Rydberg blockade on a pentagonal orthobicupola, at detuning Δ = 1.5

Among 20 atoms, the blockaded pairs are the path 1–2–…–10, the path 11–12–…–15, the path 16–17–…–20, 1–10, 1–11, 1–16, 2–11, 2–16, 3–12, 3–17, 4–12, 4–17, 5–13, 5–18, 6–13, 6–18, 7–14, 7–19, 8–14, 8–19, 9–15, 9–20, 10–15, 10–20, 11–15, 16–20. No such pair may be doubly excited. In units of half the Rabi frequency, H = −Σ σˣᵢ − Δk on the allowed configurations, where k counts excited atoms and Δ = 1.5. Bound the lowest energy E₀.

Bounds, including those on Hψ/ψ, ⟨k⟩ and the cliques' levels, are rounded outwards (lower ones down, upper ones up). Widths come from the printed bounds.

Keeping the blockade only inside the cliques {1,2,11}, {3,4,12}, {5,6,13}, {7,8,14}, {9,10,15}, {16,17}, {18,19}, {20} enlarges the space, which can only lower the energy. Each clique is then a superatom whose drive grows as √size, with lowest level −(1.5 + √(2.25 + 4×3))/2 > −2.638, −(1.5 + √(2.25 + 4×2))/2 > −2.351 and −(1.5 + √(2.25 + 4×1))/2 = −2, so E₀ ≥ −5×2.638 − 2×2.351 − 2 = −19.892.

Off-diagonal elements are ≤ 0, so E₀ ≥ min Hψ/ψ for any ψ > 0 (Barta). The N(k) configurations with k excitations leave at most F(k) atoms free to be excited. Take ψ = 0.91ᵏ. Then Hψ/ψ (last column) is lowest for an excited set that leaves the most free:
k | N | such a set | its free atoms | F | −k/0.91 − 1.5k − 0.91F ≥
0 | 1 | {} | {1…20} | 20 | −18.2
1 | 20 | {1} | {3…9,12,13,14,15,17,18,19,20} | 15 | −16.25
2 | 150 | {1,15} | {3…8,12,13,17,18,19,20} | 12 | −16.12
3 | 530 | {1,15,20} | {3…8,12,13,17,18} | 10 | −16.9
4 | 915 | {1,8,15,20} | {3,4,5,6,12,13,17,18} | 8 | −17.68
5 | 732 | {1,3,8,15,20} | {5,6,13,18} | 4 | −16.64
6 | 240 | {1,3,13,15,18,20} | {7,8} | 2 | −17.42
7 | 30 | {1,3,7,13,15,18,20} | {} | 0 | −18.2
So this ψ gives E₀ ≥ −18.20. From above, ψ = 1.1ᵏ weights the rows by N×1.21ᵏ ≈ 1, 24.2, 220, 939, 1961, 1899, 753, 114. The unrounded weights give ⟨k⟩ ≥ 4.387, so E₀ ≤ −(1.5 + 2/1.1)⟨k⟩ ≤ −14.55.

Now let ψ be any function of k. Barta gives E₀ ≥ −17.16 if every ratio r(k) = ψ(k+1)/ψ(k) has F(k)r(k) ≤ 17.16 − 1.5k − k/r(k−1). Rounding each down:
  r(0) = 17.16/20 → 0.858
  r(1) = (17.16 − 1.5 − 1/0.858)/15 → 0.966
  r(2) = (17.16 − 3 − 2/0.966)/12 → 1.007
  r(3) = (17.16 − 4.5 − 3/1.007)/10 → 0.968
  r(4) = (17.16 − 6 − 4/0.968)/8 → 0.878
  r(5) = (17.16 − 7.5 − 5/0.878)/4 → 0.991
  r(6) = (17.16 − 9 − 6/0.991)/2 → 1.052
and finally 17.16 − 10.5 − 7/1.052 ≈ 0.0060 ≥ 0. This is a tridiagonal eigenproblem with squared off-diagonals (k+1)F(k) = 20, 30, 36, 40, 40, 24, 14. Rayleigh's upper bound replaces F(k) by its mean (k+1)N(k+1)/N(k), giving 20, 2²×150/20 ≈ 30.0, 3²×530/150 ≈ 31.8, 4²×915/530 ≈ 27.6, 5²×732/915 ≈ 20.0, 6²×240/732 ≈ 11.8, 7²×30/240 ≈ 6.13.

Barta's and Rayleigh's bounds, each optimized separately, with parameters counted after symmetry and widths relative to the 4.7229 that driving provably gains below −10.5:
  ψ(k), from the two tridiagonal eigenvalues (7 parameters): [−17.1577, −14.6822], 52%
  a factor per excited atom (2 parameters): [−18.1669, −14.5972], 76%
  × a function of k (8 parameters): [−17.1202, −14.7157], 51%
  × a factor per free atom (10 parameters, 0.1 s): [−15.7614, −15.1282], 13%
  × second-neighbour pair factors (15 parameters, 0.1 s): [−15.5537, −15.1454], 8.6%
  eigenvector (all 2618 configurations): [−15.2230, −15.2229]

Eigenvectors also give E₀ ≥ −14.0383 at Δ = 1.25 and −16.5014 at 1.75. By concavity in Δ, the ground state's ⟨k⟩ lies between 4(15.2229 − 14.0383) = 4.7384 and 4(16.5014 − 15.2229) = 5.114.